Electrons at fillings 1/5, 2/5 and 5/7 of the n = 2 Landau level, between two metal gates

Spin-polarized electrons on the infinite plane are confined to the n = 2 Landau level, with ν particles per flux quantum. Lengths are in magnetic lengths ℓ, and energies in e²/ℓ. Metal planes lie at distance 1.5 on both sides. The pair potential is v(r) = Σⱼ (−1)ʲ/√(r² + 9j²), summed over all integers j, with transform v̂(k) = 2π tanh(1.5k)/k. The level's form factor is F = 1 − x + (1/8)x², with x = k². We bound ε, the least interaction energy per particle less the uniform mean field, in this projected model.

Bounds are rounded outwards: lower ones and their terms down, and upper ones (the trial states' energies) up. Gaps and percentages come from the printed numbers.

The guiding centres Rⱼ have a structure factor s = ⟨|Σⱼ exp(ik·Rⱼ)|²⟩/N ≥ 0, averaged over angles and without the mean density's peak. Write x = k² and [f] = ∫s f exp(−x/2) dx. A particle has on average aₘ = 2ν − 2(−1)ᵐ + [Lₘ] ≥ 0 partners of relative angular momentum m, with Laguerre's Lₘ(x). The statistics make aₘ = 0 for even m. Pairs of holes can't be negative in number either, so aₘ ≥ 8 − 4/ν for odd m. With U = (1 − x + (1/8)x²)² v̂/(4π), ε = ε₀ + [U]/2, where ε₀ = −½∫U exp(−x/2) dx = −0.24639, rounded down. Since s ≥ 0, any W ≤ U has [W] ≤ [U]. A certificate is a W whose moment the constraints bound from below. Interval arithmetic proves each inequality for all x > 0.

Those are the pair constraints. For three-fermion operators O, ⟨O†O + OO†⟩ ≥ 0 gives matrix conditions on the same unknowns. T2 is for a pair with odd m and a hole with angular momentum j about it, up to some m + j. Its diagonal is aₘ/4 + [ψ] ≥ 1, where ψ = 2(i!/(i + l)!) xˡ Lᵢ⁽ˡ⁾(x)² exp(−x/2), i = min(m, j) and l = |m − j|. T1 is for three particles, up to some total angular momentum, and starts with 3a₁ + a₃ ≥ 16 − 16/(3ν).

ν = 1/5. Use T2 for m = 3 and j = 2, with ψ = (2/3)x(3 − 3x + (1/2)x²)² exp(−x/2). The optimum with pair constraints alone violates it, with a₃/4 + [ψ] = 0.983.
W = 0.0851L₀ + 0.0403L₂ + 0.024425L₃ + 0.0678L₄ + 0.0113L₅ + 0.0225ψ = 0.228925 − 0.481575x + 0.633375x²/2 − 0.408625x³/6 + 0.1243x⁴/24 − 0.0113x⁵/120 + 0.0225ψ ≤ U

x | 0.5 | 1.2 | 2 | 4.1 | 6.7 | 10 | 15
U | 0.1568 | 0.0002 | 0.0859 | 0.2452 | 0.0015 | 1.937 | 25.76
W | 0.0745 | 0.00003 | 0.0786 | 0.2449 | 0.0012 | 1.887 | 25.71

So [W] = 0.33745 − 0.45785ν + 0.0188a₃ + 0.0113a₅ + 0.0225(a₃/4 + [ψ] − 1), and ε ≥ −0.24639 + 0.12294 = −0.12345.

ν = 2/5. Use T2 for m = 1 and j = 1, with ψ = 2(1 − x)² exp(−x/2). The optimum with pair constraints alone violates it, with a₁/4 + [ψ] = 0.774.
W = 0.0533L₀ + 0.014225L₁ + 0.0322L₂ + 0.0542L₄ + 0.0073L₅ + 0.0569ψ = 0.161225 − 0.331925x + 0.4304x²/2 − 0.2898x³/6 + 0.0907x⁴/24 − 0.0073x⁵/120 + 0.0569ψ ≤ U

x | 0.5 | 1.3 | 2 | 4 | 5.8 | 10 | 14.7
U | 0.1568 | 0.0032 | 0.0859 | 0.2488 | 0.0734 | 1.937 | 23.11
W | 0.0654 | 0.0032 | 0.0722 | 0.2293 | 0.0732 | 1.832 | 23.08

So [W] = 0.29325 − 0.32245ν + 0.0073a₅ + 0.0569(a₁/4 + [ψ] − 1), and ε ≥ −0.24639 + 0.08213 = −0.16426.

ν = 5/7. Use T2 for m = 3 and j = 2, with ψ = (2/3)x(3 − 3x + (1/2)x²)² exp(−x/2). The optimum with pair constraints alone violates it, with a₃/4 + [ψ] = 0.919.
W = 0.0847L₀ + 0.0397L₂ + 0.024625L₃ + 0.0677L₄ + 0.0109L₅ + 0.0237ψ = 0.227625 − 0.478575x + 0.628775x²/2 − 0.404425x³/6 + 0.1222x⁴/24 − 0.0109x⁵/120 + 0.0237ψ ≤ U

x | 0.5 | 1.2 | 2 | 3.9 | 6.8 | 10 | 15
U | 0.1568 | 0.0002 | 0.0859 | 0.2512 | 0.0001 | 1.937 | 25.76
W | 0.0751 | 0.0001 | 0.0790 | 0.2512 | −0.0001 | 1.873 | 25.74

So [W] ≥ 0.08271 + 0.0187(a₃ − 12/5) + 0.0109(a₅ − 12/5) + 0.0237(a₃/4 + [ψ] − 1), and ε ≥ −0.24639 + 0.04135 = −0.20504.

Upper bounds come from Hartree–Fock states. Uniform occupation gives νε₀, and each density wave adds its direct energy less its exchange. Laughlin's 1/p state has aₘ = 0 for m < p, so its energy is at most the largest that the constraints then allow. One crystal that converged poorly is left out.

State | ν = 1/5 | ν = 2/5 | ν = 5/7
uniform occupation | −0.0492 | −0.0985 | −0.1759
stripes | −0.0935 (period 5.9) | −0.1412 (period 6.1) | −0.1940 (period 6)
triangular Wigner crystal | −0.1012 | −0.1188 | −0.1893 (of holes)
triangular crystal of 2-particle bubbles | −0.0958 | −0.1384 | −0.1976 (of holes)
Laughlin fluid | −0.0398 (1/5) | – | –
triangular crystal of 3-particle bubbles | – | −0.1423 | −0.1917 (of holes)
triangular crystal of 4-particle bubbles | – | −0.1330 | −0.1816 (of holes)
domains of Laughlin's 1/3 and 2/3 | – | −0.0647 | –

Optimized lower bounds follow, first from the pair constraints up to a given m, and last with one group of them left out.

Constraints | ν = 1/5 | ν = 2/5 | ν = 5/7 | Time
s ≥ 0 alone | −0.2464 | −0.2464 | −0.2464 | –
m ≤ 1 | −0.2464 | −0.2464 | −0.2464 | 0.1 s
m ≤ 3 | −0.2464 | −0.2464 | −0.2464 | 0.1 s
m ≤ 5 | −0.1281 | −0.1699 | −0.2067 | 0.06 s
m ≤ 7 | −0.1203 | −0.1696 | −0.2049 | 0.1 s
m ≤ 11 | −0.1200 | −0.1691 | −0.2048 | 0.08 s
m ≤ 15 | −0.1199 | −0.1691 | −0.2048 | 0.1 s
m ≤ 19 | −0.1198 | −0.1691 | −0.2047 | 0.1 s
pairs and T1 to 15 | −0.1198 | −0.1632 | −0.2047 | 0.2 s
pairs and T2 to 4 | −0.1198 | −0.1627 | −0.2047 | 0.1 s
pairs and T2 to 10 | −0.1189 | −0.1598 | −0.2037 | 0.5 s
pairs and T1 to 15 and T2 to 16 | −0.1180 | −0.1565 | −0.2033 | 1.1 s
m ≤ 19 without the statistics' zeros | −0.1198 | −0.1692 | −0.2049 | –
m ≤ 19 without aₘ ≥ 0 | −0.1473 | −0.1721 | −0.2047 | –
m ≤ 19 without hole pairs | – | – | −0.2110 | –

With gaps relative to the best trial state's gain over uniform occupation:
At ν = 1/5, −0.1180 ≤ ε ≤ −0.1012 (32%); T1 and T2 close 9.7% of the gap that pairs leave.
At ν = 2/5, −0.1565 ≤ ε ≤ −0.1423 (32%); T1 and T2 close 47% of the gap that pairs leave.
At ν = 5/7, −0.2033 ≤ ε ≤ −0.1976 (26%); T1 and T2 close 20% of the gap that pairs leave.

The first amplitudes at the relaxations' optima are uncertified, and 0 means under 0.0005.

m | 1 | 3 | 5 | 7
pseudopotential Vₘ | 0.0866 | 0.0776 | 0.0504 | 0.0188
ν = 1/5: aₘ with pair constraints | 0.07 | 0 | 0 | 0
with T1 and T2 | 0.16 | 0 | 0 | 0.71
in the best trial state | 0.01 | 0.17 | 0.70 | 1.39
ν = 2/5: aₘ with pair constraints | 1.71 | 0 | 0 | 4.37
with T1 and T2 | 1.48 | 0.59 | 0.50 | 2.83
in the best trial state | 1.54 | 0.87 | 1.00 | 1.50
ν = 5/7: aₘ with pair constraints | 2.75 | 2.40 | 2.40 | 2.57
with T1 and T2 | 2.76 | 2.40 | 2.40 | 3.19
in the best trial state | 2.80 | 2.46 | 2.64 | 2.87